Consistent marginals for the spin-(½, 1) XX two-leg ladder with rhombic anisotropy and a field along x

Each cell n ∈ ℤ has spins aₙ and bₙ of lengths ½ and 1 (ħ = 1), and

H = Σₙ [aˣₙaˣₙ₊₁ + aʸₙaʸₙ₊₁ + bˣₙbˣₙ₊₁ + bʸₙbʸₙ₊₁ − 0.5 (aˣₙbˣₙ + aʸₙbʸₙ) − [(bˣₙ)² − (bʸₙ)²] − aˣₙ − bˣₙ].

Bound the ground-state energy per cell, e, by requiring a cluster's density matrix to look translation invariant.

Gaps and percentages come from the printed, rounded numbers, unless stated otherwise.

On the consecutive sites a₁, b₁, a₂, b₂, a₃ (written a₁…a₃), sharing each term equally among its copies gives

K = (1/2) (aˣ₁aˣ₂ + aʸ₁aʸ₂ + aˣ₂aˣ₃ + aʸ₂aʸ₃) + bˣ₁bˣ₂ + bʸ₁bʸ₂ − (1/4) (aˣ₁bˣ₁ + aʸ₁bʸ₁ + aˣ₂bˣ₂ + aʸ₂bʸ₂) − (1/2) [(bˣ₁)² − (bʸ₁)² + (bˣ₂)² − (bʸ₂)² + bˣ₁ + bˣ₂] − (1/3) (aˣ₁ + aˣ₂ + aˣ₃),

whose translates add up to H. The lowest of the 72 levels of K is −2.3776. So e ≥ −2.378 (bounds are verified and rounded outwards). Averaged over translations, the true state has the same reduced density matrix (marginal) on a₁b₁a₂ and a₂b₂a₃, and minimizing ⟨K⟩ under that condition raises the bound to −2.222. To see what matters, each row below requires one more operator to have the same mean on all its copies in the cluster. Each was picked for its gain and simplicity, from up to 13 tried at that step.

operator | copies' means in the previous optimal density matrix | e ≥ | part of the full gain so far | lost if only this row is dropped (from unrounded values)
aˣₙ | 0.44, −0.37, 0.43 | −2.255 | 79% | 23%
bˣₙaˣₙ₊₁ | −0.20, −0.05 | −2.245 | 85% | 0.5%
aᶻₙbˣₙaᶻₙ₊₁ | −0.03, 0.05 | −2.237 | 90% | 2%
aˣₙbˣₙaˣₙ₊₁ | 0.015, −0.001 | −2.236 | 91% | under 0.1%
aʸₙ(bᶻₙ)²aʸₙ₊₁ | −0.103, −0.111 | −2.235 | 92% | 1%
bˣₙ | −0.002, 0.058 | −2.235 | 92% | 2%
aʸₙbˣₙaʸₙ₊₁ | −0.006, 0.014 | −2.233 | 93% | 1%

The multipliers of these conditions add terms that cancel between translates. Rounded, they give the certificate

K′ = 0.5 (aˣ₁aˣ₂ + aʸ₁aʸ₂) + 0.5 (aˣ₂aˣ₃ + aʸ₂aʸ₃) + bˣ₁bˣ₂ + bʸ₁bʸ₂ − 0.25 (aˣ₁bˣ₁ + aʸ₁bʸ₁) − 0.25 (aˣ₂bˣ₂ + aʸ₂bʸ₂) − 0.5 [(bˣ₁)² − (bʸ₁)²] − 0.5 [(bˣ₂)² − (bʸ₂)²] − 0.28 aˣ₁ − 0.58 aˣ₂ − 0.14 aˣ₃ − 0.56 bˣ₁ − 0.44 bˣ₂ − 0.06 bˣ₁aˣ₂ + 0.06 bˣ₂aˣ₃ − 0.22 aᶻ₁bˣ₁aᶻ₂ + 0.22 aᶻ₂bˣ₂aᶻ₃ + 0.24 aʸ₁(bᶻ₁)²aʸ₂ − 0.24 aʸ₂(bᶻ₂)²aʸ₃ − 0.2 aʸ₁bˣ₁aʸ₂ + 0.2 aʸ₂bˣ₂aʸ₃.

The multiplier of aˣₙbˣₙaˣₙ₊₁ rounds to zero. The lowest of the 72 levels of K′ is −2.2393. So e ≥ −2.240. The last row's −2.233 uses the multipliers before rounding, and the full −2.222 uses all the conditions, in separate certificates.

Matrix-product states of bond dimension χ give e ≤ −2.108 (χ = 2), −2.129 (χ = 4) and −2.131 (χ = 8 to 32). The best product state found has −2.0682, so the correlation energy is about 0.0628. The table's three lower bounds impose no condition, equal means for the terms of H, and equal marginals. The gap from the third to −2.131 is given relative to the correlation energy.

best cluster tried of each length | states | no condition | terms of H | marginals | gap | time
a₁…b₂ | 36 | −2.327 | −2.327 | −2.327 | 312% | 0.4 s
a₁…a₃ | 72 | −2.378 | −2.251 | −2.222 | 145% | 0.08 s
a₁…b₃ | 216 | −2.649 | −2.172 | −2.144 | 21% | 1 s

Hence −2.144 ≤ e ≤ −2.131. The lower bound comes from the marginals on a₁…b₃, by a separate certificate that is not printed. On a₁…b₃, operators outside H close 68% of the gap left at −2.172.

uncertified mean (a selection) | optimum on 5 spins | on 6 | trial state
aˣₙaˣₙ₊₁ + aʸₙaʸₙ₊₁ | −0.295 | −0.308 | −0.296
bˣₙbˣₙ₊₁ + bʸₙbʸₙ₊₁ | −1.092 | −0.963 | −0.966
aˣₙbˣₙ + aʸₙbʸₙ | 0.304 | 0.445 | 0.466
(bˣₙ)² − (bʸₙ)² | 0.586 | 0.611 | 0.605
aˣₙ | 0.070 | 0.010 | 0.007
bˣₙ | 0.026 | 0.029 | 0.025
bˣₙaˣₙ₊₁ | −0.255 | −0.410 | −0.434
aᶻₙbˣₙaᶻₙ₊₁ | −0.004 | −0.002 | −0.002

The optimum has entropy 1.03 bits on a₁…a₃ but 2.13 on a₁b₁a₂, a drop that no translation-invariant state can have. On a₁…b₃ the drop is 0.42 bits.

With coefficient g on O = aˣₙ + bˣₙ, equal marginals within a₁…a₃ and freshly optimized trial states with χ ≤ 16 give:

g | e ≥ | e ≤ | product state | gap | ⟨O⟩ at the optimum | in the trial state
−0.25 | −2.200 | −2.120 | −2.056 | 125% | 0.006 | 0.005
−0.5 | −2.202 | −2.121 | −2.058 | 129% | 0.014 | 0.011
−1 | −2.222 | −2.131 | −2.0682 | 145% | 0.097 | 0.032
−1.5 | −2.349 | −2.249 | −2.207 | 238% | 0.591 | 0.800
−2 | −2.782 | −2.763 | −2.710 | 36% | 1.140 | 1.204